Lower bounds from smaller clusters, for charges (−2, +4, −1, −1) of masses (2, 1.5, 1, 1) in a plane

Four point charges move in a continuous plane, with H = Σ pᵢ²/2mᵢ + Σᵢ<ⱼ qᵢqⱼ/rᵢⱼ and ħ = 1. Particles 1 to 4 have charges −2, +4, −1, −1 and masses 2, 1.5, 1, 1. E is the bottom of the spectrum, at zero total momentum, with identical particles symmetric in space. Labels such as 12 name groups of particles. Bound E by splitting H.

Bounds are rounded outwards (lower ones down, upper ones up). Gaps, and percentages of them, come from the printed numbers.

If H is split into pieces, E is at least the sum of their ground energies. An attraction −g/r with kinetic energy νk²/2, where the momentum k is conjugate to the separation, has the ground energy −2g²/ν. An isolated pair has ν = 1/mᵢ + 1/mⱼ:
attracting pairs | g | ν | energy alone
12 | 8 | 7/6 | −768/7
23, 24 | 4 | 5/3 | −19.2

Drop the repulsions (13, 14, 34) and divide each particle's kinetic energy equally among its attractions. Rounded down, the pairs get ν₁₂ = 13/18; ν₂₃ = ν₂₄ = 11/9, so E ≥ −2[64/(13/18) + 2 × 16/(11/9)] ≥ −229.60. Better, particle 2 gives all to 12. Then ν₁₂ = 7/6; ν₂₃ = ν₂₄ = 1, and E ≥ −2[64/(7/6) + 2 × 16/1] ≥ −173.72.

At zero total momentum p₁ can be eliminated, and any combination Σcₙpₙ with cⱼ − cᵢ = 1 (and c₁ = 0) is conjugate to the separation of i and j. A semidefinite program picks
k₁₂ = p₂ + 0.53p₃ + 0.53p₄, ν₁₂ = 1.146
k₂₃ = −0.08p₂ + 0.92p₃ + 0.07p₄, ν₂₃ = 1.38
k₂₄ = −0.08p₂ + 0.07p₃ + 0.92p₄, ν₂₄ = 1.38
To three decimals, Σνk² is 1.164p₂² + 1.497p₃² + 1.497p₄² + 0.996p₂·p₃ + 0.996p₂·p₄ + 0.999p₃·p₄, and twice the kinetic energy is 1.167p₂² + 1.5p₃² + 1.5p₄² + p₂·p₃ + p₂·p₄ + p₃·p₄. Unrounded, the latter minus the former is positive semidefinite. So E ≥ −2[64/1.146 + 2 × 16/1.38] ≥ −158.07.

A triple can also keep part of a repulsion. Each takes a positive part of the kinetic form, which fixes its three ν (rounded here, with their shares of the isolated values; the rest of each is spent in triples that lack that pair). Its energy is at least inf (hφ)/φ for its Hamiltonian h and any φ > 0 (Barta). Here log φ is a polynomial of 255 terms in compactified distances, and Bernstein expansions verify the infimum. With optimized shares:
123 (and likewise 124): potential −4/r₁₂ − 2.84/r₂₃ + 2/r₁₃, with ν₁₂ = 0.5830 (50%), ν₂₃ = 0.9802 (59%), ν₁₃ = 0.7358 (49%). Its pair 12 alone would have −54.89, and the triple is above −57.945.
234: potential −1.16/r₂₃ − 1.16/r₂₄ + 1/r₃₄, with ν₂₃ = 0.5888 (35%), ν₂₄ = 0.5888 (35%), ν₃₄ = 0.6494 (32%). Its pair 23 alone would have −4.571, and the triple is above −5.554.
So E ≥ −2 × 57.945 − 5.554 ≥ −121.45.

From above, 200 correlated Gaussians give E ≤ −119.82, in ball arithmetic. Relative to that energy:
pieces | E ≥ | gap | seconds
pairs, equal shares | −229.60 | 92% | –
pairs, tuned shares | −173.72 | 45% | –
pairs, mixed momenta | −158.07 | 32% | 0.02
triples | −121.45 | 1.4% | 78
Thus −121.45 ≤ E ≤ −119.82, from the row for triples. Triples close 96% of the gap that pairs leave.

The rest is uncertified. The triples' own trial energies add up to −120.48, so up to about 60% of their gap comes from bounding them, and the rest from the splitting. With the repulsions dropped, the best triples would give about −156. In the Gaussian state the repulsion is 20.6 (13, 14) and 3.02 (34), or 62% of the pairs' gap of 38.25. Each triple's mean in that state exceeds its bound. The last column is the loss, relative to |E|, of the best splitting without that triple and its copies.
triple | mean | excess, over all copies | loss without it
123 (×2) | −57.281 | 1.328 | 25%
234 | −5.266 | 0.288 | 2.7%

The relaxations' optimal ⟨1/r⟩, beside the Gaussian state's:
pairs | coupling | pairs' optimum | triples' optimum | Gaussians
12 | −8 | 27.9 | 27 | 27.2
13, 14 | +2 | dropped | 5.2 | 5.16
23, 24 | −4 | 11.6 | 6.0 | 5.71
34 | +1 | dropped | 2.8 | 3.02